# Superexchange as a rigorous lower bound: one C–C σ bond and two unpaired electrons of triplet propionitrile with its C1–C2 bond stretched to 3.10 Å

Triplet propionitrile (C₃H₅N, SMILES CCC#N, with its heavy atoms numbered from the left), with its C1–C2 bond stretched from 1.52 to 3.10 Å. We keep 4 electrons in 4 atom-centred combinations of ROHF/cc-pVDZ orbitals of the triplet, and freeze the other 26. They are 1 = p(C1→C2), 2 = sp(C2→C1), 3 = sp(C3), 4 = p(N). Only the Coulomb integrals (pp|qq) are kept, and the mean field of the others is included in h.

H = Σ h_pq E_pq + ½ Σ (pq|rs) (E_pq E_rs − δ_qr E_ps), where E_pq = a†_p↑ a_q↑ + a†_p↓ a_q↓. It is defined by these rounded integrals, in units of 5 millihartree, with h_pq = h_qp and (pq|rs) = (qp|rs) = (rs|pq). Any others are zero.
h11 = −182, h22 = −235, h33 = −257, h44 = −236, h12 = −13, h13 = −1, h14 = −1, h23 = −3, h24 = 7, h34 = 21
(11|11) = 111, (11|22) = 47, (11|33) = 31, (11|44) = 26, (22|22) = 113, (22|33) = 55, (22|44) = 45, (33|33) = 124, (33|44) = 67, (44|44) = 134

Proved bounds are rounded outwards, and the gaps between them come from the printed numbers. Means, estimates and other approximate numbers below are rounded one at a time, so a list of them can miss its exact total in the last digit, and one that shows as zero may just be small. The bounds and gains that are used to compare choices come from unrounded coefficients, so a proof with rounded ones can differ from them. Choices that are combined are tuned again together, so their gains do not simply add.

The aim is to bound the lowest energy E of 4 electrons from below, starting from the limit of weak hopping. Write n_p = E_pp, T_pq = E_pq + E_qp and S_p for the spin in orbital p, with numbers in place of subscripts, as in T12.

## Charges, spins and hops

H = D − 13 T12 − T13 − T14 − 3 T23 + 7 T24 + 21 T34,
where D depends only on the occupations. It is Σ h_pp n_p, plus (pp|pp) for each doubly occupied orbital, plus (pp|qq) n_p n_q for each p < q.

Writing the occupations of orbitals 1 to 4 in a row, D is lowest for 1111, where it is −639. If the hops t T_pq between two singly occupied orbitals lead to occupations that are higher by Δ and Δ′, second-order perturbation theory lowers their singlet by J ≈ 2t²/Δ + 2t²/Δ′. That is Anderson's superexchange, which is an estimate and not a bound.

| hop | t | rise in D | estimated J |
| --- | --- | --- | --- |
| T12 | −13 | 74 (to 2011), 56 (to 0211) | 10.60 |
| T13 | −1 | 106 (to 2101), 67 (to 0121) | 0.05 |
| T14 | −1 | 105 (to 2110), 88 (to 0112) | 0.04 |
| T23 | −3 | 74 (to 1201), 53 (to 1021) | 0.58 |
| T24 | 7 | 78 (to 1210), 79 (to 1012) | 2.50 |
| T34 | 21 | 51 (to 1120), 73 (to 1102) | 29.38 |

## A trial state

H is small enough to diagonalize numerically, so we use the ground state to choose the total spin and up to six ways to pair the spins. Start from a spin state Φ with the occupations 1111, creating the electrons in the order of their orbitals. A bracket [pq] means that the spins of p and q are ↑↓ − ↓↑. Then mix in the hops, with amplitudes that are tuned between 0 and twice the estimate −t/Δ, and rounded:
Φ = [12][34]
X = 0.18 E12 + 0.23 E21 + 0.02 E31 + 0.02 E14 + 0.06 E23 − 0.09 E24 − 0.06 E42 − 0.35 E34 − 0.27 E43
ψ = (1 + X + X²/2) Φ
Summing exactly over its determinants gives, for the main couplings and hops,
⟨S1·S2⟩ ≈ −0.67, ⟨S3·S4⟩ ≈ −0.59
⟨T12⟩ ≈ 1.21, ⟨T24⟩ ≈ −0.15, ⟨T34⟩ ≈ −1.59
The hops contribute −50.22 to its energy and the rest of H −619.93, both rounded up, so E ≤ −670.15.

## Completing the square on each hop

When orbitals p and q hold two electrons, T_pq connects only their singlet |s⟩ to |20⟩ and |02⟩, each with the amplitude √2. For any α, α′ > 0 take the vectors x = α|20⟩ + √2 t|s⟩ and y = α′|02⟩ + √2 t|s⟩. The nonnegative operator xx†/α + yy†/α′ is then that part of t T_pq, plus α|20⟩⟨20| + α′|02⟩⟨02| + J|s⟩⟨s|. When they hold one or three electrons, T_pq has the eigenvalues ±1, so t T_pq + |t| ≥ 0. Altogether,
t T_pq ≥ −F(n_p, n_q) − J |s⟩⟨s|, with J = 2t²/α + 2t²/α′,
where F(2, 0) = α, F(0, 2) = α′, F = |t| when n_p + n_q is odd, and F = 0 otherwise. On singly occupied orbitals |s⟩⟨s| = ¼ − S_p·S_q.

A larger α gives a smaller J, but it is taken from the energy of the ionic occupations, which mustn't sink below the rest. So α can be about Δ, less |t| for each other hop that the transfer leaves with an odd number of electrons, plus the spin energy that the transfer destroys. Occupations with two transfers limit the sum of two α, and at a fixed sum, Σ t²/α is least with each α in proportion to |t|. These values were tuned numerically, and each J is rounded up. To allow for rounding, the tuning for a proof keeps 1.5 millihartree to spare on all the occupations but those of Φ.

| hop | Σ of the sizes of the other hops at its ends | α | α′ | J |
| --- | --- | --- | --- | --- |
| T12 | 12 | 73 | 57 | 10.56 |
| T13 | 38 | 3.4 | 3.2 | 1.22 |
| T14 | 42 | 4.4 | 3.9 | 0.97 |
| T23 | 42 | 11 | 13 | 3.03 |
| T24 | 38 | 22 | 24 | 8.54 |
| T34 | 12 | 65 | 87 | 23.71 |

Now H is at least D − Σ F plus spin terms. These are −J/4 for each hop whose orbitals are both singly occupied, and the Heisenberg model
10.56 S1·S2 + 1.22 S1·S3 + 0.97 S1·S4 + 3.03 S2·S3 + 8.54 S2·S4 + 23.71 S3·S4

## Bounding the spins

Each S_p·S_q lies between −¾ and ¼, which gives about −36.02. But a spin can't satisfy all its couplings at once, so split the model into clusters and bound each whole. Three spins with the couplings a, b and c have their lowest doublet at −(a + b + c)/4 − ½ √(a² + b² + c² − ab − bc − ca), because adding (a + b + c)/4 leaves an operator whose square is constant on doublets. The formula for three spins also gives the lowest singlet of four spins, with a, b, c = J12 + J34, J13 + J24, J14 + J23 in terms of their couplings. Every level of four spins that isn't a singlet appears among the four states with one spin down.

- 10.56 S1·S2 + 1.22 S1·S3 + 0.97 S1·S4 + 3.03 S2·S3 + 8.54 S2·S4 + 23.71 S3·S4 has a, b, c = 34.27, 9.76, 4, so the lowest singlet is near −25.93, the lowest state with one spin down near −15.54 and the state with all spins up near 12.01. It is at least −25.93.

With −J/4 for each hop between lone spins, summed and rounded down, the spin terms in 1111 are at least −25.93 − 12.01 = −37.94.

## Checking the occupations

An empty or doubly occupied orbital has no spin, so it drops out of its clusters, and what is left of each is bounded in the same way, rounding down. What remains is a classical problem: to find the lowest total among the 19 ways to occupy the orbitals. The closest contenders are these.

| occupations | D − D(1111) | Σ F | spin terms, at least | total |
| --- | --- | --- | --- | --- |
| 1111 | 0 | 0 | −37.94 | −37.94 |
| 1120 | 51 | 77 | −10.56 | −36.56 |
| 0211 | 56 | 69 | −23.72 | −36.72 |
| 1102 | 73 | 99 | −10.56 | −36.56 |
| 2011 | 74 | 85 | −23.72 | −34.72 |
| 0220 | 112 | 147.2 | 0 | −35.2 |
| 2020 | 120 | 155.4 | 0 | −35.4 |
| 0202 | 124 | 158.9 | 0 | −34.9 |
| 2002 | 152 | 187.4 | 0 | −35.4 |

The other 10 have totals of at least −2.98. Hence E ≥ −639 − 37.94 = −676.94.

The lower bound is at most 6.79 below the upper bound. Evaluating each nonnegative part in ψ shows where that slack lies.

| part | slack |
| --- | --- |
| the squares for T12 | 0.37 |
| the squares for T24 | 2.72 |
| the squares for T34 | 0.36 |
| the squares for the weaker hops | 2.28 |
| the bounds on the spin terms | 0.15 |
| occupations whose total isn't the lowest | 0.89 |
| rounding of the total and of the rows above | 0.02 |

## Letting α depend on the other orbitals

A transfer can cost much less once other electrons have moved, and a single α has to respect the cheapest case. The least rise in D for each of the main hops between lone spins, first from 1111 and then from any occupations with one electron at each of its ends, is: T12, 56 and 51; T13, 67 and 34; T14, 88 and 50; T23, 53 and 15; T24, 78 and 45; T34, 51 and 46.

The other orbitals' occupations commute with T_pq, so its squares may depend on them. When they differ from those in 1111, use other values β and β′ in place of α and α′. The singlet then costs 2t²/β + 2t²/β′, and any excess over J, rounded up, becomes F(1, 1).

With everything optimized again and nothing rounded, the bound would be about −676.41 without any β. From there, using β for one hop would gain (computed, not proved): T12, 0.45; T13, 0.51; T14, 0.20; T23, 0.36; T24, 1.35; T34, 0.46. Doing it for all of these would gain 1.81. A hop can help with others though not alone, so start from all of them, and leave out each in turn, smallest gain first, if nine tenths of that total remains. Do it for T23 and T24.

| hop | α | α′ | J | β, β′ and F(1, 1) |
| --- | --- | --- | --- | --- |
| T12 | 73 | 55 | 10.78 | none |
| T13 | 23 | 23 | 0.18 | none |
| T14 | 17 | 17 | 0.24 | none |
| T23 | 67 | 46 | 0.66 | 0.89, 0.89, 39.79 |
| T24 | 75 | 76 | 2.6 | 4.9, 4.6, 38.71 |
| T34 | 63 | 85 | 24.38 | none |

The clusters become
- 10.78 S1·S2 + 0.18 S1·S3 + 0.24 S1·S4 + 0.66 S2·S3 + 2.6 S2·S4 + 24.38 S3·S4 has a, b, c = 35.16, 2.78, 0.9, so the lowest singlet is near −26.39, the lowest state with one spin down near −15.63 and the state with all spins up near 9.71. It is at least −26.39.

With −J/4 for each hop between lone spins, summed and rounded down, the spin terms in 1111 are at least −26.39 − 9.71 = −36.1.

| occupations | D − D(1111) | Σ F | spin terms, at least | total |
| --- | --- | --- | --- | --- |
| 1111 | 0 | 0 | −36.1 | −36.1 |
| 1120 | 51 | 75 | −10.79 | −34.79 |
| 1021 | 53 | 88 | −0.24 | −35.24 |
| 0211 | 56 | 67 | −24.39 | −35.39 |
| 0121 | 67 | 99.71 | −2.6 | −35.31 |
| 1102 | 73 | 97 | −10.79 | −34.79 |
| 2011 | 74 | 85 | −24.39 | −35.39 |
| 1201 | 74 | 109 | −0.24 | −35.24 |
| 1210 | 78 | 113 | −0.19 | −35.19 |
| 1012 | 79 | 114 | −0.19 | −35.19 |

The other 9 have totals of at least −33.9. Hence E ≥ −639 − 36.1 = −675.1.

The lower bound is at most 4.95 below the upper bound. Evaluating each nonnegative part in ψ shows where that slack lies.

| part | slack |
| --- | --- |
| the squares for T12 | 0.44 |
| the squares for T24 | 1.61 |
| the squares for T34 | 0.49 |
| the squares for the weaker hops | 2.01 |
| the bounds on the spin terms | 0.01 |
| occupations whose total isn't the lowest | 0.37 |
| rounding of the total and of the rows above | 0.02 |

## Result

So −675.10 ≤ E ≤ −670.15 is proved for this Hamiltonian. The window is 4.95 wide (about 25 millihartree). Diagonalizing in floating point gives E ≈ −670.38, which isn't part of the proof.

# The same method for the π electrons of the molecule N=C(F)C=O

The molecule C₂H₂FNO (SMILES N=C(F)C=O, with its heavy atoms numbered from the left). Bond lengths in Å: N–C2 1.24; C4–O 1.19. We keep 6 electrons in 5 atom-centred combinations of RHF/6-31G orbitals, and freeze the other 32. They are 1 = p(N), 2 = p(C2), 3 = p(F), 4 = p(C4), 5 = p(O). Only the Coulomb integrals (pp|qq) are kept, and the mean field of the others is included in h.

H = Σ h_pq E_pq + ½ Σ (pq|rs) (E_pq E_rs − δ_qr E_ps), where E_pq = a†_p↑ a_q↑ + a†_p↓ a_q↓. It is defined by these rounded integrals, in millihartree, with h_pq = h_qp and (pq|rs) = (qp|rs) = (rs|pq). Any others are zero.
h11 = −1721, h22 = −2024, h33 = −2519, h44 = −1746, h55 = −1820, h12 = −172, h13 = 19, h14 = 12, h15 = 2, h23 = −123, h24 = −117, h25 = 14, h34 = 8, h35 = −5, h45 = −174
(11|11) = 728, (11|22) = 360, (11|33) = 221, (11|44) = 209, (11|55) = 148, (22|22) = 655, (22|33) = 348, (22|44) = 312, (22|55) = 211, (33|33) = 921, (33|44) = 210, (33|55) = 187, (44|44) = 648, (44|55) = 372, (55|55) = 825

The aim is to bound the lowest energy E of 6 electrons from below, starting from the limit of weak hopping.

## Charges, spins and hops

H = D − 172 T12 + 19 T13 + 12 T14 + 2 T15 − 123 T23 − 117 T24 + 14 T25 + 8 T34 − 5 T35 − 174 T45,
where D depends only on the occupations. It is Σ h_pp n_p, plus (pp|pp) for each doubly occupied orbital, plus (pp|qq) n_p n_q for each p < q.

Writing the occupations of orbitals 1 to 5 in a row, D is lowest for 11211, where it is −7884.

| hop | t | rise in D | estimated J |
| --- | --- | --- | --- |
| T12 | −172 | 251 (to 20211), 412 (to 02211) | 379.3 |
| T13 | 19 | 577 (to 21111) | none |
| T14 | 12 | 390 (to 21201), 568 (to 01221) | 1.2 |
| T15 | 2 | 733 (to 21210), 524 (to 01212) | 0.0 |
| T23 | −123 | 494 (to 12111) | none |
| T24 | −117 | 331 (to 12201), 348 (to 10221) | 161.4 |
| T25 | 14 | 714 (to 12210), 344 (to 10212) | 1.7 |
| T34 | 8 | 637 (to 11121) | none |
| T35 | −5 | 555 (to 11112) | none |
| T45 | −174 | 558 (to 11220), 171 (to 11202) | 462.6 |

## A trial state

H is small enough to diagonalize numerically, so we use the ground state to choose the total spin and up to six ways to pair the spins. Start from a spin state Φ with the occupations 11211, creating the electrons in the order of their orbitals. A bracket [pq] means that the spins of p and q are ↑↓ − ↓↑. Then mix in the hops, with amplitudes that are tuned between 0 and twice the estimate −t/Δ, and rounded:
Φ = 10[12][45] − [14][25]
X = 0.42 E12 + 0.31 E21 − 0.07 E13 − 0.06 E14 − 0.01 E15 − 0.01 E51 + 0.25 E23 + 0.2 E24 + 0.23 E42 − 0.08 E52 − 0.02 E43 + 0.01 E53 + 0.24 E45 + 0.53 E54
ψ = (1 + X + X²/2) Φ
Summing exactly over its determinants gives, for the main couplings and hops,
⟨S1·S2⟩ ≈ −0.53, ⟨S2·S4⟩ ≈ −0.05, ⟨S4·S5⟩ ≈ −0.53
⟨T12⟩ ≈ 1.56, ⟨T23⟩ ≈ 0.41, ⟨T24⟩ ≈ 0.37, ⟨T45⟩ ≈ 1.58
The hops contribute −643.0 to its energy and the rest of H −7724.0, both rounded up, so E ≤ −8367.0.

## Completing the square on each hop

These values were tuned numerically, and each J is rounded up.

| hop | Σ of the sizes of the other hops at its ends | α | α′ | J |
| --- | --- | --- | --- | --- |
| T12 | 287 | 414 | 573 | 246.2 |
| T13 | 322 | 341 | 20 | 38.3 |
| T14 | 492 | 46 | 186 | 7.9 |
| T15 | 396 | 4.6 | 4.2 | 3.7 |
| T23 | 335 | 1455 | 62 | 508.9 |
| T24 | 503 | 206 | 278 | 231.4 |
| T25 | 593 | 219 | 200 | 3.8 |
| T34 | 450 | 3.4 | 353 | 38.1 |
| T35 | 340 | 3.4 | 53 | 15.7 |
| T45 | 158 | 638 | 367 | 260 |

A hop that has an odd number of electrons in 11211 itself would lose a whole |t| there. But its two values of F need only have a product of at least t², so move most of the cost to the other side:
T13: F(2, 1) = 95 and F(1, 2) = 3.8
T23: F(2, 1) = 398 and F(1, 2) = 38.1
T34: F(1, 2) = 159 and F(2, 1) = 0.5
T35: F(1, 2) = 15 and F(2, 1) = 1.7

Now H is at least D − Σ F plus spin terms. These are −J/4 for each hop whose orbitals are both singly occupied, and the Heisenberg model
246.2 S1·S2 + 38.3 S1·S3 + 7.9 S1·S4 + 3.7 S1·S5 + 508.9 S2·S3 + 231.4 S2·S4 + 3.8 S2·S5 + 38.1 S3·S4 + 15.7 S3·S5 + 260 S4·S5

## Bounding the spins

In 11211 only orbitals 1, 2, 4 and 5 have spins, so concentrate on the couplings among those, and bound each of the others by itself. Each S_p·S_q lies between −¾ and ¼, which gives about −564.8. But a spin can't satisfy all its couplings at once, so split the model into clusters and bound each whole.

- 246.2 S1·S2 + 7.9 S1·S4 + 3.7 S1·S5 + 231.4 S2·S4 + 3.8 S2·S5 + 260 S4·S5 has a, b, c = 506.2, 11.7, 235.1, so the lowest singlet is near −402.7, the lowest state with one spin down near −227.2 and the state with all spins up near 188.3. It is at least −402.8.

With −J/4 for each hop between lone spins, summed and rounded down, the spin terms in 11211 are at least −402.8 − 188.3 = −591.1.

## Checking the occupations

What remains is a classical problem: to find the lowest total among the 45 ways to occupy the orbitals. The closest contenders are these.

| occupations | D − D(11211) | Σ F | spin terms, at least | total |
| --- | --- | --- | --- | --- |
| 11211 | 0 | 44.1 | −591.1 | −635.2 |
| 11202 | 171 | 557.3 | −246.3 | −632.6 |
| 20211 | 251 | 623.2 | −260 | −632.2 |
| 20202 | 462 | 1092.4 | 0 | −630.4 |
| 02202 | 543 | 1173.6 | 0 | −630.6 |
| 21111 | 577 | 281 | −932 | −636 |
| 12102 | 587 | 1180 | −38.4 | −631.4 |
| 11121 | 637 | 462 | −811.2 | −636.2 |
| 21102 | 710 | 834 | −509 | −633 |
| 20220 | 769 | 1400 | 0 | −631 |

The other 35 have totals of at least −630. Hence E ≥ −7884 − 636.2 = −8520.2.

The lower bound is at most 153.2 below the upper bound.

| part | slack |
| --- | --- |
| the squares for T12 | 18.5 |
| the squares for T23 | 5.6 |
| the squares for T24 | 50.8 |
| the squares for T45 | 20.0 |
| the squares for the weaker hops | 31.0 |
| the bounds on the spin terms | 7.2 |
| occupations whose total isn't the lowest | 19.9 |
| rounding of the total and of the rows above | 0.2 |

## Letting α depend on the other orbitals

The least rise in D for each of the main hops between lone spins, first from 11211 and then from any occupations with one electron at each of its ends, is: T12, 251 and 211; T14, 390 and 118; T15, 524 and 212; T24, 331 and 19; T25, 344 and 72; T45, 171 and 55.

The other orbitals' occupations commute with T_pq, so its squares may depend on them. When they differ from those in 11211, use other values β and β′ in place of α and α′.

With everything optimized again and nothing rounded, the bound would be about −8517.2 without any β. From there, using β for one hop would gain (computed, not proved): T12, 4.2; T14, 0.3; T15, 1.5; T24, 24.8; T25, 0.0; T45, 8.6. Doing it for all of these would gain 26.1. A hop can help with others though not alone, so start from all of them, and leave out each in turn, smallest gain first, if nine tenths of that total remains. Do it for T24.

| hop | α | α′ | J | β, β′ and F(1, 1) |
| --- | --- | --- | --- | --- |
| T12 | 363 | 583 | 264.5 | none |
| T13 | 234 | 19 | 41.1 | none |
| T14 | 104 | 160 | 4.6 | none |
| T15 | 4.7 | 41 | 1.9 | none |
| T23 | 1543 | 77 | 412.6 | none |
| T24 | 553 | 497 | 104.6 | 177, 214, 178.1 |
| T25 | 138 | 194 | 4.9 | none |
| T34 | 4.6 | 431 | 28.2 | none |
| T35 | 5.7 | 59 | 9.7 | none |
| T45 | 711 | 325 | 271.5 | none |

T13: F(2, 1) = 67 and F(1, 2) = 5.4
T23: F(2, 1) = 440 and F(1, 2) = 34.4
T34: F(1, 2) = 215 and F(2, 1) = 0.3
T35: F(1, 2) = 16 and F(2, 1) = 1.6

The clusters become
- 264.5 S1·S2 + 4.6 S1·S4 + 1.9 S1·S5 + 104.6 S2·S4 + 4.9 S2·S5 + 271.5 S4·S5 has a, b, c = 536, 9.5, 106.5, so the lowest singlet is near −405.7, the lowest state with one spin down near −168.1 and the state with all spins up near 163.0. It is at least −405.7.

With −J/4 for each hop between lone spins, summed and rounded down, the spin terms in 11211 are at least −405.7 − 163 = −568.7.

| occupations | D − D(11211) | Σ F | spin terms, at least | total |
| --- | --- | --- | --- | --- |
| 11211 | 0 | 41.7 | −568.7 | −610.4 |
| 11202 | 171 | 514.4 | −264.6 | −608 |
| 20211 | 251 | 586.9 | −271.6 | −607.5 |
| 12201 | 331 | 936.6 | −2 | −607.6 |
| 10221 | 348 | 953 | −2 | −607 |
| 02211 | 412 | 748.9 | −271.6 | −608.5 |
| 11112 | 555 | 384.1 | −782.5 | −611.6 |
| 11220 | 558 | 901.5 | −264.6 | −608.1 |
| 21111 | 577 | 431.1 | −757.9 | −612 |
| 11121 | 637 | 518 | −729.8 | −610.8 |

The other 35 have totals of at least −606.7. Hence E ≥ −7884 − 612 = −8496.

The lower bound is at most 129.0 below the upper bound.

| part | slack |
| --- | --- |
| the squares for T12 | 25.2 |
| the squares for T23 | 5.2 |
| the squares for T24 | 32.6 |
| the squares for T45 | 22.6 |
| the squares for the weaker hops | 34.1 |
| the bounds on the spin terms | 1.3 |
| occupations whose total isn't the lowest | 7.9 |
| rounding of the total and of the rows above | 0.1 |

## Result

So −8496.0 ≤ E ≤ −8367.0 is proved for this Hamiltonian. The window is 129.0 millihartree wide. Diagonalizing in floating point gives E ≈ −8392.2, which isn't part of the proof.

# The same method for the π electrons of the molecule N=C(F)C=O with its N–C2 bond stretched to 1.75 Å

The molecule C₂H₂FNO (SMILES N=C(F)C=O, with its heavy atoms numbered from the left), with its N–C2 bond stretched from 1.24 to 1.75 Å. Bond lengths in Å: C4–O 1.19. We keep 6 electrons in 5 atom-centred combinations of RHF/6-31G orbitals, and freeze the other 32. They are 1 = p(N), 2 = p(C2), 3 = p(F), 4 = p(C4), 5 = p(O). Only the Coulomb integrals (pp|qq) are kept, and the mean field of the others is included in h.

H = Σ h_pq E_pq + ½ Σ (pq|rs) (E_pq E_rs − δ_qr E_ps), where E_pq = a†_p↑ a_q↑ + a†_p↓ a_q↓. It is defined by these rounded integrals, in millihartree, with h_pq = h_qp and (pq|rs) = (qp|rs) = (rs|pq). Any others are zero.
h11 = −1573, h22 = −1884, h33 = −2461, h44 = −1709, h55 = −1799, h12 = −70, h13 = 12, h14 = 5, h15 = 3, h23 = −119, h24 = −116, h25 = 16, h34 = 8, h35 = −5, h45 = −175
(11|11) = 671, (11|22) = 282, (11|33) = 188, (11|44) = 181, (11|55) = 132, (22|22) = 623, (22|33) = 342, (22|44) = 308, (22|55) = 209, (33|33) = 925, (33|44) = 210, (33|55) = 187, (44|44) = 648, (44|55) = 372, (55|55) = 826

The aim is to bound the lowest energy E of 6 electrons from below, starting from the limit of weak hopping.

## Charges, spins and hops

H = D − 70 T12 + 12 T13 + 5 T14 + 3 T15 − 119 T23 − 116 T24 + 16 T25 + 8 T34 − 5 T35 − 175 T45,
where D depends only on the occupations. It is Σ h_pp n_p, plus (pp|pp) for each doubly occupied orbital, plus (pp|qq) n_p n_q for each p < q.

Writing the occupations of orbitals 1 to 5 in a row, D is lowest for 11211, where it is −7624.

| hop | t | rise in D | estimated J |
| --- | --- | --- | --- |
| T12 | −70 | 188 (to 20211), 542 (to 02211) | 70.2 |
| T13 | 12 | 490 (to 21111) | none |
| T14 | 5 | 316 (to 21201), 641 (to 01221) | 0.2 |
| T15 | 3 | 649 (to 21210), 584 (to 01212) | 0.1 |
| T23 | −119 | 489 (to 12111) | none |
| T24 | −116 | 342 (to 12201), 313 (to 10221) | 164.7 |
| T25 | 16 | 725 (to 12210), 306 (to 10212) | 2.4 |
| T34 | 8 | 619 (to 11121) | none |
| T35 | −5 | 536 (to 11112) | none |
| T45 | −175 | 560 (to 11220), 170 (to 11202) | 469.7 |

## A trial state

H is small enough to diagonalize numerically, so we use the ground state to choose the total spin and up to six ways to pair the spins. Start from a spin state Φ with the occupations 11211, creating the electrons in the order of their orbitals. A bracket [pq] means that the spins of p and q are ↑↓ − ↓↑. Then mix in the hops, with amplitudes that are tuned between 0 and twice the estimate −t/Δ, and rounded:
Φ = 5[12][45] − [14][25]
X = 0.31 E12 + 0.13 E21 − 0.05 E13 − 0.03 E14 − 0.01 E15 − 0.01 E51 + 0.27 E23 + 0.23 E24 + 0.31 E42 − 0.1 E52 − 0.03 E43 + 0.26 E45 + 0.54 E54
ψ = (1 + X + X²/2) Φ
Summing exactly over its determinants gives, for the main couplings and hops,
⟨S1·S2⟩ ≈ −0.56, ⟨S2·S4⟩ ≈ −0.10, ⟨S4·S5⟩ ≈ −0.48
⟨T12⟩ ≈ 1.11, ⟨T23⟩ ≈ 0.45, ⟨T24⟩ ≈ 0.57, ⟨T45⟩ ≈ 1.59
The hops contribute −479.77 to its energy and the rest of H −7487.36, both rounded up, so E ≤ −7967.1.

## Completing the square on each hop

These values were tuned numerically, and each J is rounded up.

| hop | Σ of the sizes of the other hops at its ends | α | α′ | J |
| --- | --- | --- | --- | --- |
| T12 | 271 | 179 | 454 | 76.4 |
| T13 | 210 | 222 | 30 | 10.9 |
| T14 | 384 | 21 | 174 | 2.7 |
| T15 | 283 | 7.3 | 13 | 3.9 |
| T23 | 227 | 1270 | 68 | 438.9 |
| T24 | 393 | 256 | 292 | 197.3 |
| T25 | 488 | 342 | 231 | 3.8 |
| T34 | 432 | 4.6 | 330 | 28.3 |
| T35 | 333 | 3.8 | 51 | 14.2 |
| T45 | 153 | 613 | 369 | 266 |

A hop that has an odd number of electrons in 11211 itself would lose a whole |t| there. But its two values of F need only have a product of at least t², so move most of the cost to the other side:
T13: F(2, 1) = 55 and F(1, 2) = 2.7
T23: F(2, 1) = 315 and F(1, 2) = 45
T34: F(1, 2) = 228 and F(2, 1) = 0.3
T35: F(1, 2) = 12 and F(2, 1) = 2.1

Now H is at least D − Σ F plus spin terms. These are −J/4 for each hop whose orbitals are both singly occupied, and the Heisenberg model
76.4 S1·S2 + 10.9 S1·S3 + 2.7 S1·S4 + 3.9 S1·S5 + 438.9 S2·S3 + 197.3 S2·S4 + 3.8 S2·S5 + 28.3 S3·S4 + 14.2 S3·S5 + 266 S4·S5

## Bounding the spins

In 11211 only orbitals 1, 2, 4 and 5 have spins, so concentrate on the couplings among those, and bound each of the others by itself. Each S_p·S_q lies between −¾ and ¼, which gives about −412.6. But a spin can't satisfy all its couplings at once, so split the model into clusters and bound each whole.

- 76.4 S1·S2 + 2.7 S1·S4 + 3.9 S1·S5 + 197.3 S2·S4 + 3.8 S2·S5 + 266 S4·S5 has a, b, c = 342.4, 6.5, 201.2, so the lowest singlet is near −283.6, the lowest state with one spin down near −220.0 and the state with all spins up near 137.5. It is at least −283.6.

With −J/4 for each hop between lone spins, summed and rounded down, the spin terms in 11211 are at least −283.6 − 137.6 = −421.2.

## Checking the occupations

What remains is a classical problem: to find the lowest total among the 45 ways to occupy the orbitals. The closest contenders are these.

| occupations | D − D(11211) | Σ F | spin terms, at least | total |
| --- | --- | --- | --- | --- |
| 11211 | 0 | 50.1 | −421.2 | −471.3 |
| 11202 | 170 | 561.3 | −76.4 | −467.7 |
| 20211 | 188 | 389.4 | −266 | −467.4 |
| 21111 | 490 | 133 | −833 | −476 |
| 12102 | 583 | 1038 | −11 | −466 |
| 21102 | 634 | 667 | −439 | −472 |
| 20220 | 698 | 1163.1 | 0 | −465.1 |
| 21120 | 1076 | 1110.3 | −439 | −473.3 |
| 12120 | 1125 | 1581 | −11 | −467 |
| 22020 | 2318 | 2784.3 | 0 | −466.3 |

The other 35 have totals of at least −465. Hence E ≥ −7624 − 476 = −8100.

The lower bound is at most 132.9 below the upper bound.

| part | slack |
| --- | --- |
| the squares for T12 | 12.2 |
| the squares for T23 | 8.7 |
| the squares for T24 | 37.8 |
| the squares for T45 | 14.1 |
| the squares for the weaker hops | 28.3 |
| the bounds on the spin terms | 4.1 |
| occupations whose total isn't the lowest | 27.7 |

## Letting α depend on the other orbitals

The least rise in D for each of the main hops between lone spins, first from 11211 and then from any occupations with one electron at each of its ends, is: T12, 188 and 138; T14, 316 and 94; T15, 584 and 320; T24, 313 and 16; T25, 306 and 92; T45, 170 and 68.

The other orbitals' occupations commute with T_pq, so its squares may depend on them. When they differ from those in 11211, use other values β and β′ in place of α and α′.

With everything optimized again and nothing rounded, the bound would be about −8093.0 without any β. From there, using β for one hop would gain (computed, not proved): T12, 2.9; T14, 0.1; T15, 2.0; T24, 23.1; T25, 0.0; T45, 9.6. Doing it for all of these would gain 26.7. A hop can help with others though not alone, so start from all of them, and leave out each in turn, smallest gain first, if nine tenths of that total remains. Do it for T24 and T45.

| hop | α | α′ | J | β, β′ and F(1, 1) |
| --- | --- | --- | --- | --- |
| T12 | 135 | 527 | 91.2 | none |
| T13 | 119 | 28 | 12.8 | none |
| T14 | 33 | 180 | 1.8 | none |
| T15 | 9.3 | 10 | 3.8 | none |
| T23 | 1421 | 85 | 353.2 | none |
| T24 | 503 | 394 | 121.9 | 168, 287, 132.1 |
| T25 | 201 | 227 | 4.9 | none |
| T34 | 6.1 | 393 | 21.4 | none |
| T35 | 7.1 | 60 | 7.9 | none |
| T45 | 723 | 334 | 268.1 | 615, 363, 0.3 |

T13: F(2, 1) = 32 and F(1, 2) = 4.5
T23: F(2, 1) = 379 and F(1, 2) = 37.4
T34: F(1, 2) = 275 and F(2, 1) = 0.3
T35: F(1, 2) = 15 and F(2, 1) = 1.7

The clusters become
- 91.2 S1·S2 + 1.8 S1·S4 + 3.8 S1·S5 + 121.9 S2·S4 + 4.9 S2·S5 + 268.1 S4·S5 has a, b, c = 359.3, 6.7, 125.7, so the lowest singlet is near −278.3, the lowest state with one spin down near −192.3 and the state with all spins up near 122.9. It is at least −278.3.

With −J/4 for each hop between lone spins, summed and rounded down, the spin terms in 11211 are at least −278.3 − 123 = −401.3.

| occupations | D − D(11211) | Σ F | spin terms, at least | total |
| --- | --- | --- | --- | --- |
| 11211 | 0 | 43.9 | −401.3 | −445.2 |
| 11202 | 170 | 522 | −91.2 | −443.2 |
| 20211 | 188 | 362.3 | −268.2 | −442.5 |
| 10221 | 313 | 751.2 | −3.9 | −442.1 |
| 12201 | 342 | 781.3 | −3.9 | −443.2 |
| 20202 | 408 | 849.1 | 0 | −441.1 |
| 21111 | 490 | 242.4 | −694.4 | −446.8 |
| 11220 | 560 | 912 | −91.2 | −443.2 |
| 12102 | 583 | 1011 | −12.8 | −440.8 |
| 02121 | 1134 | 1567 | −8 | −441 |

The other 35 have totals of at least −440.8. Hence E ≥ −7624 − 446.8 = −8070.8.

The lower bound is at most 103.7 below the upper bound.

| part | slack |
| --- | --- |
| the squares for T12 | 20.5 |
| the squares for T23 | 6.4 |
| the squares for T24 | 24.7 |
| the squares for T45 | 13.8 |
| the squares for the weaker hops | 29.4 |
| the bounds on the spin terms | 1.5 |
| occupations whose total isn't the lowest | 7.3 |
| rounding of the total and of the rows above | 0.1 |

## Result

So −8070.8 ≤ E ≤ −7967.1 is proved for this Hamiltonian. The window is 103.7 millihartree wide. Diagonalizing in floating point gives E ≈ −7979.9, which isn't part of the proof.